Raising a lower bound with cutting planes, one fixed square at a time: 6 electrons in 5 orbitals of carbamic acid with its C–O4 bond stretched to 2.25 Å

Carbamic acid (CH₃NO₂, SMILES NC(=O)O, with its heavy atoms numbered from the left), with its C–O4 bond stretched from 1.35 to 2.25 Å. Bond lengths in Å: N–C 1.35; C–O3 1.20. We keep 6 electrons in 5 localized RHF/6-31G orbitals, and freeze the other 26. Filled in the mean field: 1 = π(C–O3), 2 = σ(C–O4), 3 = p(O4). Empty: 4 = σ*(O3–C–O4), 5 = π*(N–C–O3).

Let a_p and b_p remove an up and a down electron from orbital p, and E_pq = a_p†a_q + b_p†b_q. Then H = Σ h_pq E_pq + ½ Σ (pq|rs) (E_pq E_rs − δ_qr E_ps) is defined by these rounded integrals, with h_pq = h_qp and (pq|rs) = (qp|rs) = (rs|pq). Any others are set to zero. That can drop small repulsion integrals, apart from their mean field, which we add to h. With that and the rounding, this H is only a model of the active space. Energies are in millihartree.
h11 = −2086, h22 = −2565, h33 = −2618, h44 = −2174, h55 = −1684, h13 = −1, h15 = 15, h24 = −261, h35 = −42
(11|11) = 631, (11|22) = 255, (11|33) = 181, (11|44) = 383, (11|55) = 483, (22|22) = 547, (22|33) = 535, (22|44) = 463, (22|55) = 314, (33|33) = 763, (33|44) = 396, (33|55) = 211, (44|44) = 507, (44|55) = 430, (55|55) = 531
(12|12) = 4, (14|14) = 10, (15|15) = 131, (23|23) = 28, (24|24) = 164, (25|25) = 13, (34|34) = 14, (35|35) = 3, (45|45) = 23
(11|13) = −5, (11|15) = 118, (11|24) = −90, (11|35) = −13, (22|15) = −46, (22|24) = 79, (22|35) = 13, (33|13) = −3, (33|15) = −23, (33|24) = 188, (33|35) = 35, (44|15) = −35, (44|24) = −36, (55|15) = −30, (55|24) = −118, (55|35) = −14
(12|14) = −5, (12|23) = 2, (12|25) = −6, (12|45) = 7, (13|15) = −5, (13|24) = −3, (14|23) = −2, (14|25) = 7, (14|45) = −7, (15|24) = 23, (23|25) = −2, (23|34) = 18, (23|45) = 4, (24|35) = 18, (25|34) = 2, (25|45) = −16

E₀ is the lowest energy of this finite-basis H for 6 electrons with total spin 0. ⟨H⟩ is linear in the moments γ_pq = ⟨E_pq⟩ and Γ(pq|rs) = ⟨E_pq E_rs⟩ − δ_qr γ_ps, the spin-free one- and two-electron reduced density matrices (RDMs). As H is real, we can take the state to be real, with γ_pq = γ_qp and Γ(pq|rs) = Γ(rs|pq) = Γ(qp|sr). Minimizing ⟨H⟩ over all values of the moments that meet a chosen set of necessary conditions is a semidefinite program, and gives a lower bound (the variational 2-RDM method, or bootstrap).

Our operators are the excitations E_pq, the triplet excitations M_pq = √6 b_p†a_q, the singlet pairs S_pq = b_q a_p + b_p a_q, the triplet pairs T_pq = √6 a_q a_p, the hole pairs S† and T†, and c_p = √2 a_p and c†. The square roots only clear fractions. Averaging a state over all directions of its spin leaves γ and Γ unchanged, so we always do so, for trial states too. Then γ and Γ determine the averages of our operators' products, through ⟨a_p†a_q⟩ = γ_pq/2, ⟨a_p†b_r†b_s a_q⟩ = [2Γ(pq|rs) + Γ(ps|rq)]/6 and ⟨a_p†a_r†a_s a_q⟩ = [Γ(pq|rs) − Γ(ps|rq)]/6, and the same with a and b exchanged.

The N-representability conditions that we impose are:
- Sum rules, two for the number of electrons and one for the total spin: Σ γ_pp = 6, Σ_r Γ(pq|rr) = 5γ_pq and Σ_r Γ(pr|rq) = −γ_pq.
- The square O†O has ⟨O†O⟩ ≥ 0 for every real combination O of the operators in a chosen basis, so that their moment matrix ⟨A†B⟩ is positive semidefinite. It has a block for each type of operator, and the constant 1 counts as type E. Complete blocks give the P (S, T), Q (S†, T†) and G (E, M) conditions.

For a cubic operator O, the three-body terms cancel in the anticommutator {O†, O} = O†O + OO†, which we take as its square. So ⟨{O†, O}⟩ ≥ 0 is one more condition on the same moments (Erdahl). Cubic operators in the basis get blocks of their own, with entries ⟨{A†, B}⟩. The blocks Ec and Ma hold the products E_pq c_r (spin 1/2) and M_pq a_r (spin 3/2), and if complete they give the T2 condition. Sc and Ta hold S_pq c_r (spin 1/2) and T_pq a_r (spin 3/2), and give T1. Not all are independent, as S_pq c_r + S_qr c_p + S_rp c_q = 0.

This H is small enough to diagonalize, so we do that first. To make a trial state, we take the main kets of the exact lowest state, and optimize and round their amplitudes. This trial state, which we don't normalize, gives an upper bound. In its kets, pq creates the singlet pair a_p†b_q† + a_q†b_p†, and pp creates a_p†b_p†.
ψ = 1000|11 22 33⟩ − 232|11 33 44⟩ − 133|22 33 55⟩ − 52|11 24 33⟩ − 35|15 22 33⟩ + 33|33 44 55⟩ + 20|12 33 45⟩ − 17|11 24 35⟩ − 12|11 22 35⟩ + 12|15 33 44⟩ − 10|11 22 44⟩ − 10|11 35 44⟩ − 8|11 33 55⟩ − 6|22 33 44⟩ + 3|24 33 55⟩ + 2|11 23 45⟩
Its energy is U ≈ −8835.435, and its correlation energy, counted from its first ket, is 58. The orbitals hold 1.96, 1.89, 2.00, 0.11 and 0.04 electrons. By the gap we mean U minus the lower bound, and by a gain or loss a rise or fall of the lower bound. We also use E₀ to judge our progress and decide when to stop.

We start with every linear and quadratic operator in the basis. The bound is then −8837.202.

Instead of enlarging the basis, we now add cutting planes: single conditions ⟨{O†, O}⟩ ≥ 0, in which O has up to 6 terms with fixed coefficients. The most violated cut on a few operators is the lowest eigenvector of their moment matrix at the minimizer. We also try 1 − θ times that matrix plus θ times the trial state's, which favours an O that nearly annihilates ψ. The eigenvectors are scaled and rounded to integers.

If the square averages to −v at the minimizer and to s in ψ, then moving the minimizer a fraction v/(v + s) of the way to ψ satisfies the cut. So its gain has the ceiling gap × v/(v + s). At each step we search the cubic operators for small sets that give a violated cut, and shortlist up to ten by cheap estimates that use ψ. We make their cuts for θ = 0, 0.5, 0.8 and 0.95, and discard any that the minimizer satisfies. We try the rest by solving again, and keep the best. Those that we show or work through are picked afterwards: the winner, and a random sample that favours cuts from the same set. Choices are made before rounding, and ties or very near ties are broken arbitrarily. Gains, losses and computed bounds follow from the rounded gaps, so a very small gain or loss shows as zero. Moments, matrix entries, weights and other diagnostics are each rounded from unrounded values, so they can disagree in the last digits, or show as zero when small. Numbers are computed in floating point unless they are called proved. Proved bounds are rounded outwards, and the windows between them come from the printed numbers, as do percentages. By the minimizer we mean the optimal moments, taken near their analytic centre if they aren't unique.

Steps 1 to 5, showing only what we keep:
step | gap | θ | O | ⟨{O†, O}⟩ | in ψ | ceiling | gain
1 | 1.767 | 0.5 | 14 S12c4 − 8 S14c2 − 7 S11c5 + 6 S22c5 + S44c5 | −6.1 | 1.5 | 1.42 | 0.559
2 | 1.208 | 0.95 | 7 S45c2 − 6 S25c4 + S44c1 | −1.3 | 0.06 | 1.15 | 0.192
3 | 1.016 | 0.8 | 5 M11a5 − 3 M12a4 + 2 M21a2 − M21a4 | −0.21 | 0.016 | 0.94 | 0.108
4 | 0.908 | 0 | 7 M42a4 + 2 M22a4 − M51a4 | −0.34 | 0.061 | 0.77 | 0.037
5 | 0.871 | 0.5 | 12 S22c4 + 10 S44c2 − 5 S15c4 − S11c4 − S33c4 | −1.6 | 0.41 | 0.69 | 0.055

The dual solution is a certificate: it writes ⟨H⟩ as the bound plus nonnegative terms, such as weighted squares. A term's slack is its value in ψ, so the slacks add up to the gap and show where the bound, or ψ, falls short. In a tight certificate, an operator's square can therefore have a large weight only if the operator nearly annihilates ψ. A certificate's split into squares isn't unique, so squares that we quote in different places can come from different splits.

Step 6. The gap is 0.816. We try 27 cuts, and show 7.
Slack in each block or other part of the certificate, leaving out any that rounds to zero: E 0.37, M 0.02, S 0.04, S† 0.11, T† 0.11, cuts 0.17.
The minimizer has γ55 = 0.0422 (0.0404 in ψ) and Γ(11|44) = 0.204 (0.214 in ψ). For A = S55c1 and B = S14c2,
⟨{A†, A}⟩ = 8 − 4γ11 − 8γ55 + 4Γ(11|55) + 4Γ(55|55) = 0.0006
⟨{A†, B}⟩ = −2Γ(25|45) = −0.00456, ⟨{B†, B}⟩ = 4 − 2γ11 − 2γ22 − 2γ44 + Γ(11|22) + 2Γ(11|44) + 2Γ(14|41) + Γ(22|44) = 0.0091
In ψ, these entries are 0.00074; −0.0016, 0.00805.
θ | O | ⟨{O†, O}⟩ | in ψ | ceiling | gain
0 | 2A + B | −0.0067 | 0.0046 | 0.48 | 0.007
0.5 | 3A + B | −0.013 | 0.0051 | 0.59 | 0.008
0.95 | 4A + B | −0.018 | 0.0071 | 0.59 | 0.005
0.5 | 31 M52a4 + 13 M23a4 + 5 M41a4 + 3 M42a3 + 3 M42a5 | −3.7 | 1.0 | 0.64 | 0.019
0 | 3 S44c2 + 2 S22c4 − S15c2 + S15c4 − S35c4 | −0.084 | 0.011 | 0.72 | 0.015
0 | 2 S22c4 + 2 S44c2 + S15c4 − S35c4 | −0.043 | 0.013 | 0.63 | 0.010
0.95 | 7 S55c1 − S24c1 | −0.070 | 0.018 | 0.65 | 0.008
We keep the square of 31 M52a4 + 13 M23a4 + 5 M41a4 + 3 M42a3 + 3 M42a5. To see why M23a4 and M42a3 go together, note that M23a4|11 33 44⟩ = M42a3|11 22 33⟩. These kets have amplitudes −232 and 1000 in ψ, so they cancel in M23a4 + 0.23 M42a3. Its square averages to 0.0046 in ψ, against 0.31 for M23a4 alone.

Step 7. The gap is 0.797. We try 23 cuts, and show 6.
For A = M12a4 and B = M43a4,
⟨{A†, A}⟩ = 3γ11 − 2Γ(11|22) − 2Γ(11|44) − Γ(12|21) − Γ(14|41) + Γ(22|44) − Γ(24|42) = −0.00104
⟨{A†, B}⟩ = −Γ(12|34) − 2Γ(14|32) = −0.0047, ⟨{B†, B}⟩ = 3γ44 − Γ(33|44) − 2Γ(34|43) − 3Γ(44|44) = 0.028
In ψ, these entries are 0.00058; 0, 0.0234.
θ | O | ⟨{O†, O}⟩ | in ψ | ceiling | gain
0 | 5A + B | −0.045 | 0.038 | 0.43 | 0.004
0.5 | 7A + B | −0.089 | 0.052 | 0.50 | 0.004
0.8 | A | −0.0010 | 0.00058 | 0.50 | 0.002
0.5 | 7 M12a4 + M22a3 | −0.10 | 0.051 | 0.53 | 0.005
0.5 | 11 M12a4 − 9 M51a5 − 7 M31a3 + 4 M44a5 + 3 M43a4 + 2 M42a5 | −0.76 | 0.14 | 0.67 | 0.023
0 | 2 M12a4 + M32a4 | −0.013 | 0.0045 | 0.59 | 0.006
We keep the square of 11 M12a4 − 9 M51a5 − 7 M31a3 + 4 M44a5 + 3 M43a4 + 2 M42a5. Since M12a4 puts an electron into the nearly full π(C–O3), and its adjoint puts an electron into the nearly full σ(C–O4), both nearly annihilate ψ, and its square averages to only 0.0006 there.

Step 8. The gap is 0.774. We try 24 cuts, and show 7.
The minimizer has γ55 = 0.0421 (0.0404 in ψ). For A = S55c1 and B = S24c1,
⟨{A†, A}⟩ = 8 − 4γ11 − 8γ55 + 4Γ(11|55) + 4Γ(55|55) = 0.00014
⟨{A†, B}⟩ = 4Γ(25|45) = 0.00675, ⟨{B†, B}⟩ = 4 − 2γ11 − 2γ22 − 2γ44 + Γ(11|22) + Γ(11|44) + 2Γ(22|44) + 2Γ(24|42) = 0.029
In ψ, these entries are 0.00074; 0.0032, 0.0266.
θ | O | ⟨{O†, O}⟩ | in ψ | ceiling | gain
0 | 4A − B | −0.023 | 0.013 | 0.49 | 0.003
0.5 | 5A − B | −0.035 | 0.013 | 0.56 | 0.003
0.8 | 6A − B | −0.047 | 0.015 | 0.59 | 0.003
0.95 | 7A − B | −0.059 | 0.018 | 0.59 | 0.003
0.95 | 40 M11a5 − 7 M21a4 − 5 M31a5 − 4 M22a5 + M41a2 | −1.5 | 0.46 | 0.59 | 0.001
0 | 40 S45c1 + 20 S25c1 + 5 S55c2 − 3 S11c4 − S11c2 + S23c1 | −7.4 | 4.9 | 0.47 | 0.012
0 | 15 S55c3 + 8 S55c1 − 3 S24c3 + 2 S11c3 | −1.0 | 0.39 | 0.56 | 0.003
We keep the square of 40 S45c1 + 20 S25c1 + 5 S55c2 − 3 S11c4 − S11c2 + S23c1. Since S25c1 takes an electron from the nearly empty π*(N–C–O3), and its adjoint puts an electron into the nearly full π(C–O3), both nearly annihilate ψ, and its square averages to only 0.0054 there.

Step 9. The gap is 0.762. We try 22 cuts, and show 8.
The minimizer has Γ(45|54) = −0.008 (−0.001 in ψ; coefficient 23 in ⟨H⟩, counting every term with this moment) and Γ(22|55) = 0.066 (0.073 in ψ). For A = S45c2, B = S44c1, C = S44c3, D = S22c3, F = S22c1 and G = S44c5,
⟨{A†, A}⟩ = 4 − 2γ22 − 2γ44 − 2γ55 + Γ(22|44) + Γ(22|55) + 2Γ(44|55) + 2Γ(45|54) = 0.01256
⟨{A†, B}⟩ = 2Γ(12|45) = −0.06464, ⟨{B†, B}⟩ = 8 − 4γ11 − 8γ44 + 4Γ(11|44) + 4Γ(44|44) = 0.5062
⟨{A†, C}⟩ = 2Γ(23|54) = −0.02573, ⟨{B†, C}⟩ = −4γ13 + 4Γ(13|44) = 0.0049, ⟨{C†, C}⟩ = 8 − 4γ33 − 8γ44 + 4Γ(33|44) + 4Γ(44|44) = 0.4177
⟨{A†, D}⟩ = −2Γ(24|35) − 2Γ(25|34) = 0.1016, ⟨{B†, D}⟩ = 0, ⟨{C†, D}⟩ = 4Γ(24|24) = −1.753, ⟨{D†, D}⟩ = 8 − 8γ22 − 4γ33 + 4Γ(22|22) + 4Γ(22|33) = 7.518
⟨{A†, F}⟩ = −2Γ(14|25) − 2Γ(15|24) = 0.1686, ⟨{B†, F}⟩ = 4Γ(24|24) = −1.753, ⟨{C†, F}⟩ = 0, ⟨{D†, F}⟩ = −4γ13 + 4Γ(13|22) = 0.00, ⟨{F†, F}⟩ = 8 − 4γ11 − 8γ22 + 4Γ(11|22) + 4Γ(22|22) = 7.43
⟨{A†, G}⟩ = 2γ24 − 2Γ(24|44) + 2Γ(25|54) = −0.1909, ⟨{B†, G}⟩ = −4γ15 + 4Γ(15|44) = 0.181, ⟨{C†, G}⟩ = −4γ35 + 4Γ(35|44) = 0.146, ⟨{D†, G}⟩ = 0, ⟨{F†, G}⟩ = 0, ⟨{G†, G}⟩ = 8 − 8γ44 − 4γ55 + 4Γ(44|44) + 4Γ(44|55) = 7.43
In ψ, these entries are 0.01253; −0.06070, 0.5399; −0.02027, 0.0040, 0.4093; 0.07555, 0, −1.7484, 7.53; 0.1551, −1.748, 0, −0.004, 7.40; −0.1851, 0.206, 0.106, 0, 0, 7.40.
θ | O | ⟨{O†, O}⟩ | in ψ | ceiling | gain
0 | 40A + 9B − 9C − 3D + F + G | −3.1 | 5.2 | 0.285 | 0.003
0.5 | 40A − 9C + 8B − 2D + F + G | −1.2 | 3.9 | 0.179 | 0.000
0.8 | 40A − 8C + 7B − 2D + F + G | −2.2 | 2.4 | 0.36 | 0.001
0.95 | 40A + 6B − 5C − 2D + F + G | −0.76 | 4.4 | 0.112 | 0.000
0.95 | 40 M22a4 + 15 M11a2 − 8 M11a4 − 3 M12a5 | −2.6 | 0.27 | 0.69 | 0.002
0.5 | 11 M11a5 − 4 M31a5 + 3 M21a2 − 2 M21a4 − 2 M22a5 | −0.26 | 0.060 | 0.62 | 0.004
0 | 17 M12a4 + 13 M32a4 + 10 M52a4 − 6 M41a4 + 3 M21a4 − M41a2 | −1.1 | 1.2 | 0.36 | 0.002
0 | 30 S12c4 + 27 S45c2 + 9 S22c5 + 5 S44c1 + 2 S44c5 | −4.3 | 4.6 | 0.37 | 0.007
We keep the square of 30 S12c4 + 27 S45c2 + 9 S22c5 + 5 S44c1 + 2 S44c5. Note that (S22c5)†|11 33 44⟩ = (S44c5)†|11 22 33⟩. These kets have amplitudes −232 and 1000 in ψ, so they cancel in the adjoint of S22c5 + 0.23 S44c5. Its square averages to 0.13 in ψ, against 0.54 for S22c5 alone.

Step 10. The gap is 0.755. We try 23 cuts, and show 8.
Terms with most slack, taking at most one from each block: the square of E24 − 0.76 E55 + 0.64 E15 + 1.62 + … with weight 152 has 0.18; the square of S12c4 − 0.57 S14c2 − 0.5 S11c5 + 0.43 S22c5 + … with weight 12 has 0.09; the square of T24† + 0.58 T15† + 0.03 T35† + … with weight 40 has 0.06.
The minimizer has Γ(13|51) = 0.023 (0.014 in ψ; coefficient −10 in ⟨H⟩) and Γ(15|22) = −0.104 (−0.110 in ψ; coefficient −92 in ⟨H⟩). For A = M11a5, B = M32a4, C = M21a2, D = M11a3, F = M21a4 and G = M22a5,
⟨{A†, A}⟩ = 3γ11 − 3Γ(11|11) − Γ(11|55) − 2Γ(15|51) = 0.00428
⟨{A†, B}⟩ = 0, ⟨{B†, B}⟩ = 3γ33 − 2Γ(22|33) + Γ(22|44) − Γ(23|32) − Γ(24|42) − 2Γ(33|44) − Γ(34|43) = 0.0020
⟨{A†, C}⟩ = −2Γ(12|25) − Γ(15|22) = 0.00492, ⟨{B†, C}⟩ = Γ(12|34) + 2Γ(14|32) = −0.00105, ⟨{C†, C}⟩ = 3γ22 − Γ(11|22) − 2Γ(12|21) − 3Γ(22|22) = 0.0194
⟨{A†, D}⟩ = −Γ(11|35) − 2Γ(13|51) = −0.00238, ⟨{B†, D}⟩ = 0, ⟨{C†, D}⟩ = −2Γ(12|23) − Γ(13|22) = −0.00285, ⟨{D†, D}⟩ = 3γ11 − 3Γ(11|11) − Γ(11|33) − 2Γ(13|31) = 0.012
⟨{A†, F}⟩ = −2Γ(12|45) − Γ(15|42) = 0.03779, ⟨{B†, F}⟩ = −3Γ(12|32) = 0.00697, ⟨{C†, F}⟩ = Γ(11|24) − Γ(12|41) − 3Γ(22|24) = 0.0655, ⟨{D†, F}⟩ = −2Γ(12|43) − Γ(13|42) = −0.0007, ⟨{F†, F}⟩ = 3γ22 − 2Γ(11|22) + Γ(11|44) − Γ(12|21) − Γ(14|41) − 2Γ(22|44) − Γ(24|42) = 0.3743
⟨{A†, G}⟩ = −Γ(11|22) − 2Γ(12|21) = −0.00486, ⟨{B†, G}⟩ = −2Γ(23|45) − Γ(25|43) = 0.0016, ⟨{C†, G}⟩ = 2Γ(12|25) + Γ(15|22) = −0.0049, ⟨{D†, G}⟩ = 0, ⟨{F†, G}⟩ = Γ(12|45) − Γ(15|42) = −0.0553, ⟨{G†, G}⟩ = 3γ22 − 3Γ(22|22) − Γ(22|55) − 2Γ(25|52) = 0.027
In ψ, these entries are 0.00443; 0, 0.0031; 0.00609, 0, 0.0186; 0, 0, −0.0023, 0.012; 0.04039, 0, 0.0710, −0.0007, 0.4044; −0.00443, 0.0019, −0.0061, 0, −0.0507, 0.0234.
θ | O | ⟨{O†, O}⟩ | in ψ | ceiling | gain
0 | 4A + 3B + 2C + D − F − G | −0.053 | 0.043 | 0.42 | 0.005
0.5 | 5A + 2C + 2B + D − F − G | −0.054 | 0.023 | 0.53 | 0.006
0.8 | 13A + 3C − 2F + 2B + D − G | −0.14 | 0.035 | 0.60 | 0.003
0.95 | 26A + 6C − 4F − 2G + 2B + D | −0.32 | 0.10 | 0.58 | 0.001
0 | 35 M54a5 − 20 M52a5 − 5 M51a4 + 4 M32a5 + M14a5 + M34a5 | −5.0 | 3.8 | 0.43 | 0.013
0 | 12 M44a5 − 9 M52a4 − 6 M31a5 − 2 M42a5 − M23a4 + M24a5 | −0.66 | 0.43 | 0.46 | 0.007
0.5 | 29 S55c3 + 20 S55c1 + 13 S25c4 − 12 S24c5 + 4 S11c3 + S44c5 | −4.9 | 0.80 | 0.65 | 0.003
0.5 | 22 S12c5 − 20 S14c5 + 20 S15c4 + 4 S11c4 − S55c4 | −3.9 | 1.2 | 0.58 | 0.006
We keep the square of 35 M54a5 − 20 M52a5 − 5 M51a4 + 4 M32a5 + M14a5 + M34a5. Note that (M54a5)†|15 22 33⟩ = (M14a5)†|11 22 33⟩. These kets have amplitudes −35 and 1000 in ψ, so they cancel in the adjoint of M54a5 + 0.035 M14a5. Its square averages to 0.0052 in ψ, against 0.012 for M54a5 alone.

Step 11. The gap is 0.742. We try 23 cuts, and show 7.
The minimizer has γ55 = 0.0419 (0.0404 in ψ) and Γ(13|51) = 0.022 (0.014 in ψ; coefficient −10 in ⟨H⟩). For A = S55c1, B = S15c3 and C = S44c1,
⟨{A†, A}⟩ = 8 − 4γ11 − 8γ55 + 4Γ(11|55) + 4Γ(55|55) = 0.00035
⟨{A†, B}⟩ = 2γ35 + 2Γ(13|51) − 2Γ(35|55) = 0.0028, ⟨{B†, B}⟩ = 4 − 2γ11 − 2γ33 − 2γ55 + Γ(11|33) + 2Γ(11|55) + 2Γ(15|51) + Γ(33|55) = 0.0146
⟨{A†, C}⟩ = 4Γ(45|45) = 0.0294, ⟨{B†, C}⟩ = −2Γ(34|54) = 0.0006, ⟨{C†, C}⟩ = 8 − 4γ11 − 8γ44 + 4Γ(11|44) + 4Γ(44|44) = 0.51
In ψ, these entries are 0.0007378; 0, 0.0135; 0.01958, 0.000, 0.5399.
θ | O | ⟨{O†, O}⟩ | in ψ | ceiling | gain
0 | 15A − 3B − C | −0.41 | 0.24 | 0.47 | 0.009
0.5 | 18A − 2B − C | −0.58 | 0.13 | 0.61 | 0.012
0.8 | 22A − B − C | −0.72 | 0.049 | 0.69 | 0.010
0.95 | 26A − C | −0.78 | 0.020 | 0.72 | 0.006
0.5 | 15 M11a5 − 13 M12a4 − 6 M41a4 + 3 M11a3 − 3 M21a4 − M42a5 | −0.85 | 0.14 | 0.64 | 0.024
0.8 | 5 M11a4 − 5 M42a4 − 4 M22a4 + M12a5 | −0.18 | 0.045 | 0.59 | 0.013
0.8 | 21 S55c1 − 3 S15c3 − 2 S45c2 − S44c1 + S55c3 | −0.95 | 0.069 | 0.69 | 0.014
We keep the square of 15 M11a5 − 13 M12a4 − 6 M41a4 + 3 M11a3 − 3 M21a4 − M42a5.

Step 12. The gap is 0.718. We try 25 cuts, and show 5.
The minimizer has Γ(24|55) = 0.007 (0.001 in ψ; coefficient −236 in ⟨H⟩) and Γ(22|55) = 0.068 (0.073 in ψ). For A = S25c1 and B = S45c1,
⟨{A†, A}⟩ = 4 − 2γ11 − 2γ22 − 2γ55 + Γ(11|22) + Γ(11|55) + 2Γ(22|55) + 2Γ(25|52) = 0.0039
⟨{A†, B}⟩ = −2γ24 + Γ(11|24) + 2Γ(24|55) + 2Γ(25|54) = 0.0078, ⟨{B†, B}⟩ = 4 − 2γ11 − 2γ44 − 2γ55 + Γ(11|44) + Γ(11|55) + 2Γ(44|55) + 2Γ(45|54) = 0.0097
In ψ, these entries are 0.0054; 0.0067, 0.0104.
θ | O | ⟨{O†, O}⟩ | in ψ | ceiling | gain
0 | 3A − 2B | −0.020 | 0.010 | 0.48 | 0.008
0.8 | 40 M21a5 − 12 M11a4 − M41a3 + M51a4 | −3.2 | 2.0 | 0.44 | 0.012
0.95 | 40 M21a5 − 8 M11a4 − 3 M52a5 − M41a3 + M51a4 | −1.8 | 1.8 | 0.36 | 0.008
0.5 | 31 M52a4 + 20 M32a4 + 14 M21a2 − 7 M22a3 − M41a2 | −6.5 | 2.5 | 0.52 | 0.015
0.8 | 15 S55c3 + 2 S11c3 − 2 S24c3 | −0.77 | 0.29 | 0.52 | 0.006
We keep the square of 31 M52a4 + 20 M32a4 + 14 M21a2 − 7 M22a3 − M41a2. Note that M21a2|11 24 33⟩ = −M41a2|11 22 33⟩. These kets have amplitudes −52 and 1000 in ψ, so they cancel in M21a2 − 0.052 M41a2. Its square averages to 0.0039 in ψ, against 0.019 for M21a2 alone.

Step 13. The gap is 0.703. We try 28 cuts, and show 9.
The minimizer has γ55 = 0.0418 (0.0404 in ψ). For A = S55c1 and B = S24c1,
⟨{A†, A}⟩ = 8 − 4γ11 − 8γ55 + 4Γ(11|55) + 4Γ(55|55) = 0.00089
⟨{A†, B}⟩ = 4Γ(25|45) = 0.0071, ⟨{B†, B}⟩ = 4 − 2γ11 − 2γ22 − 2γ44 + Γ(11|22) + Γ(11|44) + 2Γ(22|44) + 2Γ(24|42) = 0.0295
In ψ, these entries are 0.00074; 0.0032, 0.0266.
θ | O | ⟨{O†, O}⟩ | in ψ | ceiling | gain
0 | 4A − B | −0.013 | 0.013 | 0.35 | 0.002
0.5 | 5A − B | −0.019 | 0.013 | 0.42 | 0.002
0.8 | 6A − B | −0.024 | 0.015 | 0.43 | 0.001
0.95 | 7A − B | −0.026 | 0.018 | 0.42 | 0.001
0.8 | 20 E41c5 + 13 E21c5 − 4 E12c1 − 2 E11c2 + E21c3 + E51c4 | −0.82 | 0.40 | 0.47 | 0.009
0.95 | 16 E41c5 + 10 E21c5 + E21c3 | −0.29 | 0.36 | 0.31 | 0.003
0.8 | 33 E41c5 + 22 E21c5 + 2 E21c3 + E51c4 | −1.6 | 1.5 | 0.36 | 0.004
0.95 | 20 M22a4 − 3 M11a4 − 2 M12a5 | −0.20 | 0.24 | 0.32 | 0.000
0.8 | 18 M52a4 + 11 M31a5 + 9 M32a4 − 4 M44a5 + M23a4 | −0.71 | 0.38 | 0.46 | 0.005
We keep the square of 20 E41c5 + 13 E21c5 − 4 E12c1 − 2 E11c2 + E21c3 + E51c4.

Step 14. The gap is 0.694. We try 33 cuts, and show 8.
The minimizer has γ55 = 0.0418 (0.0404 in ψ). For A = S55c1 and B = S24c1,
⟨{A†, A}⟩ = 8 − 4γ11 − 8γ55 + 4Γ(11|55) + 4Γ(55|55) = 0.000635
⟨{A†, B}⟩ = 4Γ(25|45) = 0.00656, ⟨{B†, B}⟩ = 4 − 2γ11 − 2γ22 − 2γ44 + Γ(11|22) + Γ(11|44) + 2Γ(22|44) + 2Γ(24|42) = 0.029
In ψ, these entries are 0.00074; 0.0032, 0.0266.
θ | O | ⟨{O†, O}⟩ | in ψ | ceiling | gain
0 | 4A − B | −0.013 | 0.013 | 0.35 | 0.002
0.5 | 5A − B | −0.021 | 0.013 | 0.43 | 0.002
0.8 | 6A − B | −0.027 | 0.015 | 0.45 | 0.002
0.95 | 7A − B | −0.032 | 0.018 | 0.44 | 0.002
0.95 | 7 M41a5 − 7 M42a4 + 6 M21a5 + M51a4 | −0.10 | 0.056 | 0.44 | 0.005
0 | 20 S12c5 + 20 S15c4 − 20 S22c4 − 16 S14c5 + 5 S11c4 − S55c4 | −2.6 | 2.0 | 0.39 | 0.004
0 | 19 S45c2 − 14 S25c4 − 11 S34c2 + 6 S23c4 + 6 S44c1 + S22c1 | −1.8 | 0.83 | 0.47 | 0.004
0.8 | 38 S45c2 − 31 S25c4 − 9 S34c2 + 9 S44c1 + S22c1 | −4.5 | 0.46 | 0.63 | 0.007
We keep the square of 38 S45c2 − 31 S25c4 − 9 S34c2 + 9 S44c1 + S22c1.

Step 15. The gap is 0.687. We try 22 cuts, and show 7.
The minimizer has γ55 = 0.0419 (0.0404 in ψ). For A = S55c3, B = S24c3 and C = S11c3,
⟨{A†, A}⟩ = 8 − 4γ33 − 8γ55 + 4Γ(33|55) + 4Γ(55|55) = 0.1402
⟨{A†, B}⟩ = 4Γ(25|45) = 0.0061, ⟨{B†, B}⟩ = 4 − 2γ22 − 2γ33 − 2γ44 + Γ(22|33) + 2Γ(22|44) + 2Γ(24|42) + Γ(33|44) = 0.029
⟨{A†, C}⟩ = 4Γ(15|15) = −1.0517, ⟨{B†, C}⟩ = 4Γ(12|14) = −0.002, ⟨{C†, C}⟩ = 8 − 8γ11 − 4γ33 + 4Γ(11|11) + 4Γ(11|33) = 7.817
In ψ, these entries are 0.1399; 0.0032, 0.026; −1.040, −0.002, 7.822.
θ | O | ⟨{O†, O}⟩ | in ψ | ceiling | gain
0 | 15A − 3B + 2C | −0.55 | 0.34 | 0.42 | 0.005
0.5 | 15A + 2C − 2B | −0.52 | 0.29 | 0.44 | 0.005
0 | 40 S22c4 − 27 S15c2 + 26 S44c2 + 5 S13c4 − 2 S33c4 − S11c2 | −6.0 | 2.5 | 0.48 | 0.003
0.5 | 19 S12c5 + 19 S15c4 − 16 S14c5 − 13 S22c4 + 4 S11c4 − S55c4 | −2.0 | 1.2 | 0.43 | 0.004
0.5 | 22 S12c5 + 21 S15c4 − 17 S14c5 + 4 S11c4 − S55c4 | −1.5 | 1.1 | 0.40 | 0.003
0 | 18 S55c1 + 10 S12c4 − 6 S11c5 − 5 S24c5 + 4 S22c5 + S44c5 | −0.91 | 1.1 | 0.31 | 0.009
0.5 | 40 S55c1 + 18 S12c4 − 6 S11c5 + 4 S22c5 + S44c5 | −0.86 | 2.9 | 0.157 | 0.001
We keep the square of 18 S55c1 + 10 S12c4 − 6 S11c5 − 5 S24c5 + 4 S22c5 + S44c5.

Step 16. The gap is 0.678. We try 19 cuts, and show 6.
The minimizer has γ55 = 0.0419 (0.0404 in ψ). For A = S55c3, B = S55c1 and C = S11c3,
⟨{A†, A}⟩ = 8 − 4γ33 − 8γ55 + 4Γ(33|55) + 4Γ(55|55) = 0.1400
⟨{A†, B}⟩ = −4γ13 + 4Γ(13|55) = 0.0010, ⟨{B†, B}⟩ = 8 − 4γ11 − 8γ55 + 4Γ(11|55) + 4Γ(55|55) = 0.0007
⟨{A†, C}⟩ = 4Γ(15|15) = −1.0505, ⟨{B†, C}⟩ = −4Γ(15|35) = −0.020, ⟨{C†, C}⟩ = 8 − 8γ11 − 4γ33 + 4Γ(11|11) + 4Γ(11|33) = 7.81
In ψ, these entries are 0.13988; 0, 0.00074; −1.040, 0, 7.822.
θ | O | ⟨{O†, O}⟩ | in ψ | ceiling | gain
0 | 15A + 9B + 2C | −0.68 | 0.42 | 0.42 | 0.005
0.5 | 15A + 11B + 2C | −0.76 | 0.45 | 0.43 | 0.004
0.8 | 23B + 15A + 2C | −1.1 | 0.75 | 0.40 | 0.002
0 | 7 M11a5 + 5 M21a2 + 4 M32a4 − 2 M21a4 − 2 M22a5 | −0.15 | 0.13 | 0.36 | 0.004
0 | 40 S45c1 − 22 S15c2 + 6 S55c2 − 3 S34c1 − S11c2 + S23c1 | −1.8 | 2.4 | 0.291 | 0.011
0 | 15 S55c3 + 8 S55c1 + 2 S11c3 − 2 S24c3 | −0.77 | 0.34 | 0.47 | 0.007
We keep the square of 40 S45c1 − 22 S15c2 + 6 S55c2 − 3 S34c1 − S11c2 + S23c1.

Steps 17 to 21, showing only what we keep:
step | gap | θ | O | ⟨{O†, O}⟩ | in ψ | ceiling | gain
17 | 0.667 | 0.5 | 9 M11a5 + 5 M21a2 + 3 M32a4 − 2 M21a4 − M22a5 − M51a5 | −0.18 | 0.091 | 0.44 | 0.008
18 | 0.659 | 0 | 40 S15c4 − 26 S15c2 + 5 S11c4 − S55c4 | −1.3 | 3.0 | 0.199 | 0.007
19 | 0.652 | 0.5 | 30 M13a5 − 16 M32a4 + 4 M51a3 − 3 M23a4 | −2.2 | 0.54 | 0.52 | 0.005
20 | 0.647 | 0.5 | 15 S44c2 + 13 S22c4 + 5 S15c4 − S33c4 − S55c2 | −1.5 | 0.24 | 0.56 | 0.010
21 | 0.637 | 0 | 12 M11a5 − 8 M22a5 − 6 M44a5 + 5 M21a2 − 3 M21a4 | −0.28 | 0.082 | 0.49 | 0.007

With 21 cuts, the bound is −8836.065 and the gap is 0.630. We stop here to keep the program small. These are the cuts' weights in the final certificate, and what each is now worth:
step | gain when added | weight now | loss if removed now
1 | 0.559 | 0 | 0.000
2 | 0.192 | 0 | 0.000
3 | 0.108 | 0 | 0.000
4 | 0.037 | 0 | 0.000
5 | 0.055 | 0.030 | 0.012
6 | 0.019 | 0.0052 | 0.002
7 | 0.023 | 0.053 | 0.016
8 | 0.012 | 0 | 0.000
9 | 0.007 | 0.010 | 0.026
10 | 0.013 | 0.0081 | 0.033
11 | 0.024 | 0.040 | 0.011
12 | 0.015 | 0 | 0.000
13 | 0.009 | 0.001 | 0.000
14 | 0.007 | 0.0075 | 0.013
15 | 0.009 | 0.042 | 0.019
16 | 0.011 | 0 | 0.000
17 | 0.008 | 0.042 | 0.002
18 | 0.007 | 0.024 | 0.021
19 | 0.005 | 0.018 | 0.021
20 | 0.010 | 0.026 | 0.017
21 | 0.007 | 0.048 | 0.007
Putting the cuts' terms into the basis instead (59 more operators), so that the solver can choose the coefficients, leaves a gap of 0.426.

Completing every cubic block would leave a gap of 0.052.

The sum-of-squares certificate for the conditions that we chose, rounded to rational numbers and verified in exact arithmetic, proves E₀ ≥ −8836.065.

With the trial state, we have proved −8836.065 ≤ E₀ ≤ −8835.434, a window of 0.631, or 1.1% of ψ's correlation energy. Our earlier diagonalization gave E₀ ≈ −8835.466, so the lower bound is off by 0.599 and the upper by 0.032.